Quantum free energy of scalar vibrations on a three-dimensional net with coordination 5, 6 and 7 at T = 1/4

The infinite net has sites A, B and C in each cell (r₁,r₂,r₃). The bonds are A–A(0,0,1), A–B, A–B(0,−1,0), A–C, A–C(0,−1,0), B–B(0,0,1), B–C(−1,0,0), C–C(0,1,0), C–C(0,0,1) and their translates, where a bare letter means cell 0. Each site has one displacement u, with mass 1. Bonds have energy ½κ(u − u′)², with κ = 1 on every bond. With ħ and Boltzmann's constant 1, bound W, the excess of the quantum over the classical free energy per mode.

Bounds are rounded outwards (lower ones down, upper ones up), and the gaps between them come from the printed numbers. The factor by which the site weights grow is rounded up to a multiple of 1/2.

W is the mean of g = T ln(sinh y/y), y = 2√x, over the eigenvalues x = ω² of D, the matrix of force constants. As a sum of T ln(1 + x/ν²) over Matsubara frequencies ν, g(x) has derivatives of alternating sign. The absolute entries of D map the site weights (3, 2, 5) to (38, 25, 63), at most 13 times as much, so x ≤ 13.

Summing the squares in a row of Dᵏ gives the diagonal of D²ᵏ.
At A, D²: 6² + 6×1² = 42; D⁴: 42² + 4×12² + 2×11² + 10×2² + 8×1² = 2630; D⁶: 322² + 2×123² + 2×122² + 2×104² + 4×36² + 2×34² + 4×33² + 2×18² + 6×17² + 4×6² + 20×3² + 4×2² + 14×1² = 199930.
At B, D²: 5² + 5×1² = 30; D⁴: 30² + 12² + 2×11² + 2×10² + 7×2² + 10×1² = 1524; D⁶: 204² + 122² + 2×104² + 2×87² + 2×36² + 34² + 4×33² + 4×17² + 2×16² + 4×15² + 2×6² + 22×3² + 4×2² + 12×1² = 104240.
At C, D²: 7² + 7×1² = 56; D⁴: 56² + 2×14² + 2×13² + 3×12² + 11×2² + 12×1² = 4354; D⁶: 482² + 2×165² + 2×142² + 3×122² + 4×39² + 6×36² + 34² + 2×21² + 2×19² + 6×17² + 2×16² + 2×6² + 30×3² + 2×2² + 16×1² = 390986.

For k = 0, 1, …, the moments mₖ = ⟨xᵏ⟩ begin 1, 6, 128/3, 336, 2836, 75488/3, 695156/3, 6585632/3. The means of (13 − x)xᵏ begin 7, 106/3, 656/3, 1532, 35116/3, 95396.

A Gauss, Radau or Lobatto rule replaces the spectrum by a few weighted nodes with the same moments up to order K, fixing none, one or both ends of x's range as nodes. The others are the roots of a polynomial that is orthogonal under the weight which vanishes at those ends. The rule integrates a Hermite interpolant of g, whose remainder has one sign, so rules with a node at 0 give lower bounds and the others upper bounds.
K = 1: Lobatto gives (7/13) g(0) + (6/13) g(13), so W ≥ 0.524.
   Gauss gives g(6), so W ≤ 0.655.
K = 2: Radau gives (5/32) g(0) + (27/32) g(64/9), so W ≥ 0.625.
   Radau gives (147/167) g(106/21) + (20/167) g(13) ≈ 0.506 + 0.136, so W ≤ 0.642.
K = 3: Lobatto gives (635/6396) g(0) + 0.838215 g(328/53) + 0.0625044 g(13) ≈ 0 + 0.5611 + 0.0710, so W ≥ 0.6321.
   Gauss, from the roots of 3x² − 36x + 88, gives 0.5000 g((18 − 2√15)/3) + 0.5000 g((18 + 2√15)/3) ≈ 0.21202 + 0.42473, so W ≤ 0.6368.
K = 4: Radau, from the roots of 44x² − 603x + 1824, gives (125/2736) g(0) + 0.59213 g(4.5073) + 0.3622 g(9.197) ≈ 0 + 0.31186 + 0.32322, so W ≥ 0.6350.
   Radau, from the roots of 127x² − 1349x + 2842, gives 0.3842 g(2.897) + 0.5912 g(7.725) + (125/5076) g(13) ≈ 0.1426 + 0.4656 + 0.0280, so W ≤ 0.6362.
K = 5: Lobatto, from the roots of 1421x² − 17683x + 47822, gives 0.03326 g(0) + 0.49993 g(3.9726) + 0.453681 g(8.47144) + 0.013127 g(13) ≈ 0 + 0.238707 + 0.381829 + 0.014907, so W ≥ 0.63544.
   Gauss, from the roots of 25x³ − 444x² + 2253x − 2974, gives 0.2106 g(2.058) + 0.5558705 g(5.893434) + 0.23353 g(9.8087) ≈ 0.05890 + 0.35882 + 0.21811, so W ≤ 0.63583.
K = 6: Radau, from the roots of 7435x³ − 146548x² + 868791x − 1485658, gives 0.0184879 g(0) + 0.308768 g(2.9868) + 0.493938 g(6.624) + 0.178806 g(10.10) ≈ 0 + 0.11749 + 0.34770 + 0.17047, so W ≥ 0.63566.
   Radau, from the roots of 7755x³ − 127264x² + 587723x − 688354, gives 0.165360 g(1.78816) + 0.52448 g(5.3581) + 0.304628 g(9.26431) + 0.005533 g(13) ≈ 0.041042 + 0.315189 + 0.273258 + 0.006283, so W ≤ 0.63578.

Gaps are relative to the last row's midpoint, W ≈ 0.636, and K = 9 is skipped.
K | W ≥ | W ≤ | gap/W
6 | 0.63566 | 0.63578 | 0.019%
7 | 0.635692 | 0.635733 | 0.0064%
8 | 0.635714 | 0.635727 | 0.0020%
10 | 0.6357202 | 0.6357219 | 0.00027%
11 | 0.63572063 | 0.63572125 | 9.7×10⁻⁵%
These rules and 16 exact moments took 0.1 s. The Wigner–Kirkwood series begins 1 − 128/135 + 256/135 − 22688/4725 ≈ −2.854, with growing terms from the second on. At K = 8, knowing only x ≤ 26 gives W ≤ 0.635730, and having no ceiling W ≤ 0.635733, which multiply the gap by 1.2 and 1.5.

Doubling the mass of every A changes the moments to 1, 5, 191/6, 467/2, 14993/8, …, and K = 11 then gives 0.54819920 ≤ W′ ≤ 0.54819997. The reduced isotopic partition-function ratio r per A has ln r = 3(W − W′)/T, so 1.050247 ≤ ln r ≤ 1.050265, where Bigeleisen and Mayer's first-order formula gives 2.00.